Gap between bands −2 and −1 in the continuum model of graphene twisted by 1.25°, with a sublattice mass

Write wave vectors in the basis of two unit moiré reciprocal vectors, the second 60° anticlockwise of the first, so that G has integer entries and K = (1/3, 1/3). In one valley and in meV, layer 1 has 375 σ·p + 10 σz with p = k + G + K, and layer 2 has 375 σ·p + 10 σz with p = k + G − K. Tunnelling from 2 to 1 is T = Σ (80 + 110 σ·n) exp(iq·r), over q = (−1/3, −1/3), (2/3, −1/3), (−1/3, 2/3), where n is q's direction turned anticlockwise by 90°. Number the bands in order as …, −1, 1, …, continuing from the bare cones. Bound Δ = min E₋₁(k) − max E₋₂(k).

Bounds, including those on ‖W‖ and |k| below, are rounded outwards (lower ones down, upper ones up). Percentages and bounds on Δ come from the printed numbers.

T is 80 times one sum of three phases on its diagonal, and 110 times two others off it, and the three sums' squared sizes add up to 9. So W, which is all of H but the kinetic term, has ‖W‖ ≤ 3√(80² + 110²) + 10 ≤ 419.

H has no lowest level, so a truncated matrix A gives no bound by itself. In the window |E| < 160, and for |k| ≤ 0.578, an omitted wave keeps a margin d = 375(|G ± K| − 0.578) − 419 − 160. If every d is positive, the omitted block of H − E has an inverse between ±1/d, even while W is being switched on. So by the Schur complement, with N states kept, bands −2 and −1 lie between levels N/2 − 1 and N/2 of A − R and the same levels of A + R, where R = Σ W|p⟩⟨p|W/d over the omitted states. A bound counts only if it falls inside the window. Where a coarse search puts the edges:

states | least d | E₋₂ at (1/18, 1/18), in A | certified | E₋₁ at Γ, in A | certified
24 | 375(√(7/3) − 0.578) − 579 ≈ −223 | −62.27 | no bound | −22.28 | no bound
48 | 375(√(13/3) − 0.578) − 579 ≈ −15 | −60.93 | no bound | −21.38 | no bound
108 | 375(√(25/3) − 0.578) − 579 ≈ 287 | −60.850 | [−60.859, −60.842] | −21.391 | [−21.402, −21.381]

In A, E₋₂ is too low with 24 or 48 states, and E₋₁ is too low with 24 states. Threefold rotations leave 1/3 of the zone, a polygon with corners Γ = (0, 0), M′ = (1/2, −1/2), M = (0, 1/2), K′ = (2/3, −1/3) and K = (1/3, 1/3).

k | bare cones | E₋₂ | E₋₁
Γ | −217, −217 | [−61.2, −61.0] | [−21.5, −21.3]
M′ | −108, −108 | [−130.3, −130.1] | [−7.9, −7.7]
K | −217, 0 | [−132.0, −131.6] | [−4.7, −4.4]
K′ | −217, 0 | [−132.0, −131.6] | [−4.7, −4.4]

A is affine in k. On a triangle, the top Ritz value of A + R in the centre's states up to band −2 is convex, and so greatest at a corner. Six triangles give E₋₂ ≤ −22.7:

corners | top Ritz value there
Γ, M, (1/6, 1/6) | −27.4, −124.7, −88.1
Γ, (1/3, −1/6), K | −22.7, −59.4, −114.0
Γ, M′, (1/3, −1/6) | −27.4, −124.7, −88.1
(1/6, 1/6), M, K | −91.0, −124.1, −123.8
(1/3, −1/6), M′, K′ | −91.0, −124.1, −123.8
(1/3, −1/6), K′, K | −77.6, −114.8, −95.0

For E₋₁, add to A − R a large multiple of the projector on the centre's states up to band −2. By its rank, the least eigenvalue is still at most the level that bounds E₋₁. That is concave, and so least at a corner. Six triangles give E₋₁ ≥ −44.8:

corners | least eigenvalue there
Γ, (0, 1/4), (1/6, 1/6) | −38.6, −10.4, −12.4
Γ, M′, (1/3, −1/6) | −44.8, −21.4, −11.0
Γ, K′, K | −44.7, −36.4, −36.4
(0, 1/4), M, (1/6, 1/6) | −9.1, −13.7, −12.6
(1/6, 1/6), M, K | −13.4, −14.8, −12.0
(1/3, −1/6), M′, K′ | −13.4, −14.8, −12.0

Conversely, E₋₂ ≥ −58.026 at (5/64, 0), found by the bisection below, and E₋₁ ≤ −21.381 at Γ, so Δ ≤ 36.645. The slack is the distance to that, as a share of its size. Now bisect the worst cell repeatedly, each half keeping its parent's bound if that is better.

triangles | max E₋₂ ≤ | min E₋₁ ≥ | Δ ≥ | slack | time
6 + 6 | −22.7 | −44.8 | −22.1 | 160% | 0.2 s
24 + 24 | −55.9 | −26.1 | 29.8 | 19% | 1.1 s
100 + 100 | −58.003 | −21.402 | 36.601 | 0.12% | 4.7 s

So 36.601 ≤ Δ ≤ 36.645 meV. Discarding the cells whose bounds rule them out puts the maximum within 0.047 of (5/64, 0) and the minimum within 0.019 of Γ, up to symmetry, so the gap is indirect.